Barta's bound for the XXZ model on a 16-site fragment of the honeycomb lattice

For 16 spins 1/2, H = Σ (SᵢˣSⱼˣ + SᵢʸSⱼʸ + 2 SᵢᶻSⱼᶻ) over 18 bonds: 1–3, 2–3, 2–4, 3–5, 4–7, 5–6, 5–8, 6–9, 7–8, 7–11, 8–12, 9–10, 9–13, 11–14, 12–13, 12–15, 14–15, 15–16. Bound the lowest energy E with total Sᶻ = 0, and the step from E to the lowest energy with Sᶻ = 1.

Bounds are rounded outwards (lower ones down, upper ones up) unless marked “about”, and the stars' minima are rounded down. Errors and the step's range come from the printed bounds.

Rotating the sublattice {1,2,5,7,9,12,14,16} by π about z (Marshall) makes every exchange element −1/2, so E ≥ min Hψ/ψ for any ψ > 0 on the 12,870 configurations with 8 spins down. If a counts antiparallel bonds, ψ = 1 has Hψ/ψ = 9 − 1.5a. As a is at most 18 and averages 18×2×8×8/(16×15) = 48/5, −18 ≤ E ≤ −5.400.

Take ψ = tᵃ with t = 1.55. Exchanging an antiparallel bond's spins adds −½t^(the change in a) to the diagonal energy. The worst configuration at each a:
a | configurations | down spins of the worst | Hψ/ψ
18 | 2 | {3,4,6,8,10,11,13,15} | −9 − ½(5t⁻² + 8t⁻³ + 5t⁻⁴) ≥ −11.548
16 | 18 | {2,3,6,8,10,11,13,15} | −7 − ½(t² + 1 + t⁻¹ + 5t⁻² + 5t⁻³ + 3t⁻⁴) ≥ −10.996
15 | 80 | {3,4,6,8,10,11,12,15} | −6 − ½(t³ + 2 + 2t⁻¹ + 5t⁻² + 4t⁻³ + t⁻⁴) ≥ −11.172
14 | 236 | {3,4,5,6,10,11,13,15} | −5 − ½(t⁴ + 1 + 5t⁻¹ + 5t⁻² + 2t⁻³) ≥ −11.309
13 | 648 | {2,3,5,8,10,11,13,15} | −4 − ½(t³ + 2t² + 2 + 2t⁻¹ + 3t⁻² + 2t⁻³ + t⁻⁴) ≥ −10.890
12 | 1286 | {1,4,6,7,10,11,13,15} | −3 − ½(t⁴ + 2t² + t + 1 + t⁻¹ + 3t⁻² + 3t⁻³) ≥ −10.914
11 | 2080 | {2,3,6,8,10,12,14,15} | −2 − ½(t³ + 4t² + 2 + t⁻¹ + 2t⁻² + t⁻³) ≥ −10.541
10 | 2394 | {1,4,6,7,9,11,13,15} | −1 − ½(t⁴ + t³ + 3t² + t + 1 + 2t⁻² + t⁻³) ≥ −11.178
9 | 2208 | {2,3,5,6,10,11,13,14} | −½(t⁴ + 2t³ + 2t² + t + t⁻¹ + t⁻² + t⁻³) ≥ −10.453
8 | 1840 | {2,3,5,8,10,12,14,15} | 1 − ½(t⁴ + 2t³ + 5t²) ≥ −11.617
7 | 1280 | {2,3,5,6,9,11,13,14} | 2 − ½(t⁴ + 3t³ + 3t²) ≥ −10.076
6 | 568 | {1,4,7,8,9,10,12,13} | 3 − ½(2t⁴ + 2t³ + 2t²) ≥ −8.899
5 | 176 | {2,4,7,8,9,10,12,13} | 4 − ½(2t⁴ + 3t³) ≥ −7.358
4 | 46 | {1,3,5,6,8,9,12,13} | 5 − ½(2t⁴ + t³ + t²) ≥ −3.836
3 | 8 | {1…8} | 6 − ½(t⁴ + 2t³) ≥ −0.610
So E ≥ −11.617. Raising t worsens the row a = 8, and lowering it a = 18. Numerically, those values of a hold 0.017% and 54% of the true state's weight.

For comparison, a star of d bonds with Sᶻ = m has its lowest level at −Δ/4 − ½√((d+1)²/4 + (Δ² − 1)m²) if |m| ≤ (d − 1)/2, where Δ = 2 is the zz coupling. Its polarized states, at Δd/4, lie higher. H is the sum of the stars of 1, 2 and 3 bonds around {3,4,6,8,10,11,13,15}, with the minima −0.5 − 2/4, −0.5 − ½√(1.5² + 3×0.5²) and −0.5 − ½√(2² + 3×1²), so E ≥ −1 − 4×1.367 − 3×1.823 = −11.937.

The eigenvector certifies −10.54367 ≤ E ≤ −10.54366. Barta's and Rayleigh's bounds, each optimized, with parameters counted after symmetry and errors relative to that upper end:
  tᵃ (1 parameter): −11.560 (9.6%) and −9.900 (6.1%)
  a factor per bond (10 parameters, 0.1 s): −11.264 (6.8%) and −10.068 (4.5%)
  + pairs at distance 2 (25 parameters, 0.4 s): −10.978 (4.1%) and −10.171 (3.5%)
  + all pairs (56 parameters, 2 s): −10.732 (1.8%) and −10.459 (0.80%)
Rayleigh's best t is about 2.256, and at its unrounded value Barta's bound is about −39.5.

With 7 spins down, such functions give [−10.111, −9.684]. So by them alone the step lies between −10.111 + 10.459 = 0.348 and −9.684 + 10.732 = 1.048. That sector's eigenvector certifies [−9.76876, −9.76875], and the two eigenvectors narrow the difference to [0.7749, 0.77492].